Forces and potentials from energy bounds for ¹A₁, ³E and ¹E in He₃H⁵⁺ (right-angled pyramid, R = 1.25 bohr)

Two electrons move in the continuum around fixed nuclei: He(1), He(2) and He(3) are each a distance R from H, in three perpendicular directions, where R = 1.25. In atomic units Ĥ = h₁ + h₂ + 1/r₁₂, with h = −∇²/2 − 1/r_H − 2/r_He(1) − 2/r_He(2) − 2/r_He(3). Energies omit the nuclear repulsion, 3·2/1.25 + 3·4/1.7678 ≈ 11.588. The point group is C3v, with H at (0, 0, −0.62), He(1) at (1.02, 0, 0.10), He(2) at (−0.51, 0.88, 0.10) and He(3) at (−0.51, −0.88, 0.10). In each of the sectors ¹A₁ (totally symmetric), ³E (transforming like x) and ¹E, the levels are E₀ ≤ E₁ ≤ …, with each multiplet counted once. What does an enclosure of E₀ prove about the exact state?

Bounds are rounded outwards (lower ones and ρ down, upper ones up), and the factor 2λ + 2c − s is rounded up. Relative widths come from the printed numbers.

Certified lower bounds on the levels of h include −5.785 (1a₁), −4.716 (1e), −3.629 (2a₁) and −2.719 (2e). Their sums bound the levels of Ĥ, as the repulsion is positive. Bazley's projection, 1/r₁₂ ≥ (Q r₁₂ Q)⁻¹ with Q spanned by the pairs of 19 orbitals, restores part of it:

sector | some low configurations without repulsion | Bazley's E₀ ≥ | Bazley's E₁ ≥
¹A₁ | (1a₁)² −11.570, (1e)² −9.432, 1a₁ 2a₁ −9.414 | −10.704 | −8.653
³E | 1a₁ 1e −10.501, 1a₁ 2e −8.504, 1e 2a₁ −8.345 | −9.885 | −7.942
¹E | 1a₁ 1e −10.501, (1e)² −9.432, 1a₁ 2e −8.504 | −9.609 | −8.659

A normalized ψ of K correlated Gaussians has λ = ⟨Ĥ⟩ and r = (Ĥ − λ)ψ. Even with half its kinetic energy, h is certified to stay above −8. So with T the electrons' kinetic energy and any s > 0, Ĥ + c ≥ (T + s)/2 for c = 16 + s/2. Given ρ ≤ E₁ and μ ≥ ⟨r|(Ĥ + c)⁻¹|r⟩, the weighted Temple inequality bounds λ − E₀ by ε = μ(ρ + c)/(ρ − λ). Where Bazley's bound on E₀ is closer, ε is the distance to that. The part χ of ψ orthogonal to the exact state lies above ρ and has ⟨χ|Ĥ − E₀|χ⟩ ≤ ε, so ‖χ‖² ≤ b = ε/(ρ − λ) and ⟨χ|T|χ⟩ ≤ τ = 2ε + (2λ + 2c − s)b. By hydrogen's inequality ⟨χ|1/r|χ⟩ ≤ ‖χ‖‖∇χ‖, its 1/r₁₂ is at most √(bτ), and its Σ1/r over both electrons twice that. For an operator A ≥ 0, √⟨A⟩ obeys the triangle inequality, so the exact mean lies between the two values (√⟨ψ|A|ψ⟩ ± √⟨χ|A|χ⟩)², once the larger is divided by 1 − b. Each step is rounded outwards, with μ covering the rounding of λ, and each ± has one more unit in its last digit for the rounding of the root before it. Each Σ1/r is averaged over equivalent centres.

¹A₁ has ρ = −8.653, s = 2 and c = 17. Some smaller bases give:

K | λ | μ | ε | b | τ | √(T in ψ) ± √τ | exact T
16 | −10.6658 | 0.00554 | 0.0230 | 0.0115 | 0.169 | 1.787 ± 0.413 | [1.8, 4.9]
32 | −10.66767 | 0.000843 | 0.00350 | 0.00174 | 0.0256 | 1.788 ± 0.161 | [2.6, 3.9]
64 | −10.667957 | 8.73×10⁻⁵ | 0.000362 | 0.000180 | 0.00265 | 1.7880 ± 0.0516 | [3.01, 3.39]

At K = 128 (41 s), λ = −10.6679845 and μ = 1.10×10⁻⁵. Rounding up, ε = 0.0000456, b = 0.0000456/2.0149845 = 2.27×10⁻⁵, τ = 2·0.0000456 + 10.67·2.27×10⁻⁵ = 0.000334 and √(bτ) = 8.71×10⁻⁵.

A | mean in ψ | its root ± √(bound in χ) | exact mean | relative width
T | 3.19715 | 1.7881 ± 0.0184 | [3.13, 3.27] | 4.4%
1/r₁₂ | 0.826975 | 0.90938 ± 0.00935 | [0.810, 0.845] | 4.2%
Σ1/r_H | 2.19254 | 1.4807 ± 0.0133 | [2.153, 2.233] | 3.6%
Σ1/r_He(1) | 2.08326 | 1.4434 ± 0.0133 | [2.045, 2.123] | 3.7%

³E has ρ = −7.942, s = 5 and c = 18.5. Some smaller bases give:

K | λ | μ | ε | b | τ | √(T in ψ) ± √τ | exact T
16 | −9.8641 | 0.00726 | 0.0209 | 0.0109 | 0.176 | 2.105 ± 0.421 | [2.8, 6.5]
32 | −9.86708 | 0.00122 | 0.00670 | 0.00349 | 0.0563 | 2.105 ± 0.239 | [3.4, 5.6]
64 | −9.867554 | 0.000161 | 0.000883 | 0.000459 | 0.00740 | 2.1051 ± 0.0862 | [4.07, 4.81]

At K = 128 (41 s), λ = −9.867614 and μ = 2.25×10⁻⁵. Rounding up, ε = 0.000124, b = 0.000124/1.925614 = 6.44×10⁻⁵, τ = 2·0.000124 + 12.27·6.44×10⁻⁵ = 0.00104 and √(bτ) = 0.000259.

A | mean in ψ | its root ± √(bound in χ) | exact mean | relative width
T | 4.43143 | 2.1051 ± 0.0324 | [4.29, 4.57] | 6.3%
1/r₁₂ | 0.61634 | 0.7851 ± 0.0162 | [0.591, 0.643] | 8.4%
Σ1/r_H | 1.90039 | 1.3785 ± 0.0229 | [1.83, 1.97] | 7.4%
Σ1/r_He(1) | 2.16916 | 1.4728 ± 0.0229 | [2.10, 2.24] | 6.5%

¹E has ρ = −8.659, s = 2 and c = 17. Some smaller bases give:

K | λ | μ | ε | b | τ | √(T in ψ) ± √τ | exact T
16 | −9.537 | 0.0146 | 0.072 | 0.0821 | 1.21 | 2.10 ± 1.11 | [0, 12]
32 | −9.5428 | 0.00225 | 0.0213 | 0.0242 | 0.356 | 2.099 ± 0.598 | [2.2, 7.5]
64 | −9.54365 | 0.000308 | 0.00291 | 0.00329 | 0.0484 | 2.099 ± 0.221 | [3.5, 5.5]

At K = 128 (39 s), λ = −9.543760 and μ = 3.95×10⁻⁵. Rounding up, ε = 0.000373, b = 0.000373/0.884760 = 0.000422, τ = 2·0.000373 + 12.92·0.000422 = 0.00620 and √(bτ) = 0.00162.

A | mean in ψ | its root ± √(bound in χ) | exact mean | relative width
T | 4.40691 | 2.0993 ± 0.0789 | [4.08, 4.75] | 15%
1/r₁₂ | 0.82157 | 0.9064 ± 0.0404 | [0.74, 0.90] | 19%
Σ1/r_H | 1.91467 | 1.3837 ± 0.0571 | [1.75, 2.08] | 17%
Σ1/r_He(1) | 2.14293 | 1.4639 ± 0.0571 | [1.97, 2.32] | 16%

The total energy E is E₀ ∈ [λ − ε, λ] plus the centres' own [11.5882, 11.5883]. The virial theorem gives the force on a uniform stretch, −R dE/dR = E + ⟨T⟩:

state | E | E + ⟨T⟩ | dE/dR | the frame tends to
¹A₁ | [0.9201, 0.9204] | [4.0501, 4.1904] | [−3.36, −3.24] | expand
³E | [1.7204, 1.7207] | [6.0104, 6.2907] | [−5.04, −4.80] | expand
¹E | [2.0440, 2.0446] | [6.1240, 6.7946] | [−5.44, −4.89] | expand

The exact means are ordered (with overlapping ones in braces) as follows.
T: ¹A₁ < {¹E, ³E}
1/r₁₂: ³E < {¹E, ¹A₁}
Σ1/r_H: {¹E, ³E} < ¹A₁
Σ1/r_He(1): {¹E, ¹A₁, ³E}